An SU(N) antiferromagnet on a graph of seven sites and ten bonds

Each site has one of N colours A, B, …, and Pᵢⱼ swaps two sites. Enclose the lowest eigenvalue E₀ of
  (a) H = 4P₁₂ + 3P₁₃ + 4P₂₃ + 3P₂₄ + 4P₃₄ + 4P₃₅ + P₃₆ + 3P₄₆ + 3P₅₆ + 3P₅₇, with N = 3
  (b) H = 4P₁₂ + 2P₁₃ + 4P₂₃ + P₂₄ + 4P₃₄ + P₃₅ + P₃₆ + P₄₆ + P₅₆ + P₅₇, with N = 4
  (c) H = 3P₁₂ + 2P₁₃ + 2P₂₃ + 4P₂₄ + 2P₃₄ + 2P₃₅ + 4P₃₆ + 2P₄₆ + 2P₅₆ + 4P₅₇, with N = 3
  (d) H = 4P₁₂ + P₁₃ + 2P₂₃ + 4P₂₄ + 2P₃₄ + 2P₃₅ + 2P₃₆ + 4P₄₆ + P₅₆ + 4P₅₇, with N = 3

Bounds are rounded outwards (lower ones down, upper ones up). Percentages come from the rounded numbers as printed.

(a) Each swap is ±1, so E₀ ≥ −32. A group of sites is classified by Young diagrams of at most N rows, written by their row lengths. The sum of the swaps of a new site with the group equals the content of the new box, its column minus its row (Jucys and Murphy). Too few colours forbid the lowest contents. The swaps of two new sites with a group add up to their two contents minus their own swap, which must be 1 if their boxes share a row and −1 if they share a column. Split H into the left sides of
  P₁₂ + P₁₃ + P₂₄ + P₃₄ ≥ −2: adding 1 and 4 to {2, 3} gives at least 1 − 2 − 1 from (1, 1), −1 + 0 − 1 from (2)
  2(P₁₂ + P₂₃ + P₂₄) ≥ −4: site 2's box has content at least 1 − N = −2
  P₃₄ + P₃₅ + P₄₆ + P₅₆ ≥ −2: adding 3 and 6 to {4, 5} gives at least 1 − 2 − 1 from (1, 1), −1 + 0 − 1 from (2)
  P₁₃ + P₂₃ + P₃₄ ≥ −2: site 3's box has content at least −2
  P₁₃ + P₂₃ + P₃₄ + P₃₅ + P₃₆ ≥ −2: site 3's box has content at least −2
  2(P₃₅ + P₅₆ + P₅₇) ≥ −4: site 5's box has content at least −2
  P₁₂ + 2P₄₆ + P₅₇ ≥ −4
The shared terms add up: 1 + 1 + 2 = 4 for P₁₂, P₃₅; 2 + 1 = 3 for P₄₆; 1 + 2 = 3 for P₅₇, P₂₄, P₅₆; 1 + 1 + 1 = 3 for P₁₃; 1 + 1 + 1 + 1 = 4 for P₃₄; 2 + 1 + 1 = 4 for P₂₃. So E₀ ≥ −20.

For an upper bound, take the antisymmetric states of colours ABC on sites 1, 2 and 3; AC on sites 4 and 6; AB on sites 5 and 7. A swap is −1 within a group, and between groups its mean is the chance that the two colours agree. So ⟨H⟩ = 4·(−1) + 3·(−1) + 4·(−1) + 3·(1/3) + 4·(1/3) + 4·(1/3) + 1/3 + 3·(−1) + 3·(1/4) + 3·(−1) = −49/4 = −12.25.

Hence −20 ≤ E₀ ≤ −12.25, a gap of 34% of the trial energy's depth below the spectrum's mean (at 32/3). Numerically (uncertified) E₀ ≈ −16.3828, so the upper bound has 53% of the slack.

(b) Each swap is ±1, so E₀ ≥ −20. Split H into the left sides of
  P₁₂ + P₁₃ + P₂₄ + P₃₄ ≥ −4: adding 1 and 4 to {2, 3} gives at least −2 − 3 + 1 from (1, 1), −1 + 0 − 1 from (2)
  P₁₃ + P₂₃ + P₃₄ + P₃₅ + P₃₆ ≥ −3: site 3's box has content at least −3
  3P₁₂ + 3P₂₃ + 2P₃₄ + P₄₆ + P₅₆ + P₅₇ ≥ −11
Here 3 + 1 = 4 for P₁₂, P₂₃; 2 + 1 + 1 = 4 for P₃₄; 1 + 1 = 2 for P₁₃. So E₀ ≥ −18.

For an upper bound, take the antisymmetric states of colours ABCD on sites 1, 2, 3 and 4; ABC on sites 5, 6 and 7. So ⟨H⟩ = 4·(−1) + 2·(−1) + 4·(−1) − 1 + 4·(−1) + 1/4 + 1/4 + 1/4 − 1 − 1 = −65/4 = −16.25.

Hence −18 ≤ E₀ ≤ −16.25, a gap of 8.2% of the trial energy's depth below the spectrum's mean (at 5).

(c) Each swap is ±1, so E₀ ≥ −27. Split H into the left sides of
  2(P₁₂ + P₁₃ + P₂₄ + P₃₄) ≥ −4: adding 1 and 4 to {2, 3} gives at least 1 − 2 − 1 from (1, 1), −1 + 0 − 1 from (2)
  2(P₂₃ + P₂₄ + P₃₆ + P₄₆) ≥ −4: adding 2 and 6 to {3, 4} gives at least 1 − 2 − 1 from (1, 1), −1 + 0 − 1 from (2)
  2(P₃₅ + P₅₆ + P₅₇) ≥ −4: site 5's box has content at least −2
  P₁₂ + 2P₃₆ + 2P₅₇ ≥ −5
Here 1 + 2 = 3 for P₁₂; 2 + 2 = 4 for P₃₆, P₅₇, P₂₄. So E₀ ≥ −17.

For an upper bound, take the antisymmetric states of colours ABC on sites 1, 2 and 4; AB on sites 3 and 6; AC on sites 5 and 7. So ⟨H⟩ = 3·(−1) + 2·(1/3) + 2·(1/3) + 4·(−1) + 2·(1/3) + 2·(1/4) + 4·(−1) + 2·(1/3) + 2·(1/4) + 4·(−1) = −34/3 ≤ −11.3333.

Hence −17 ≤ E₀ ≤ −11.3333, a gap of 28% of the trial energy's depth below the spectrum's mean (at 9). Numerically E₀ ≈ −13.9575, so the lower bound has 54% of the slack.

(d) Each swap is ±1, so E₀ ≥ −26. Split H into the left sides of
  P₁₂ + P₁₃ + P₂₄ + P₃₄ ≥ −2: adding 1 and 4 to {2, 3} gives at least 1 − 2 − 1 from (1, 1), −1 + 0 − 1 from (2)
  2(P₂₃ + P₂₄ + P₃₆ + P₄₆) ≥ −4: adding 2 and 6 to {3, 4} gives at least 1 − 2 − 1 from (1, 1), −1 + 0 − 1 from (2)
  P₂₄ + P₃₄ + P₄₆ ≥ −2: site 4's box has content at least −2
  P₃₅ + P₅₆ + P₅₇ ≥ −2: site 5's box has content at least −2
  3P₁₂ + P₃₅ + P₄₆ + 3P₅₇ ≥ −8
Here 3 + 1 = 4 for P₁₂, P₅₇; 1 + 1 = 2 for P₃₅, P₃₄; 1 + 2 + 1 = 4 for P₄₆, P₂₄. So E₀ ≥ −18.

For an upper bound, take the antisymmetric states of colours AB on sites 1 and 2; ABC on sites 3, 4 and 6; AB on sites 5 and 7. So ⟨H⟩ = 4·(−1) + 1/3 + 2·(1/3) + 4·(1/3) + 2·(−1) + 2·(1/3) + 2·(−1) + 4·(−1) + 1/3 + 4·(−1) = −38/3 ≤ −12.6666.

Hence −18 ≤ E₀ ≤ −12.6666, a gap of 25% of the trial energy's depth below the spectrum's mean (at 26/3). Numerically E₀ ≈ −14.2761, so the lower bound has 70% of the slack.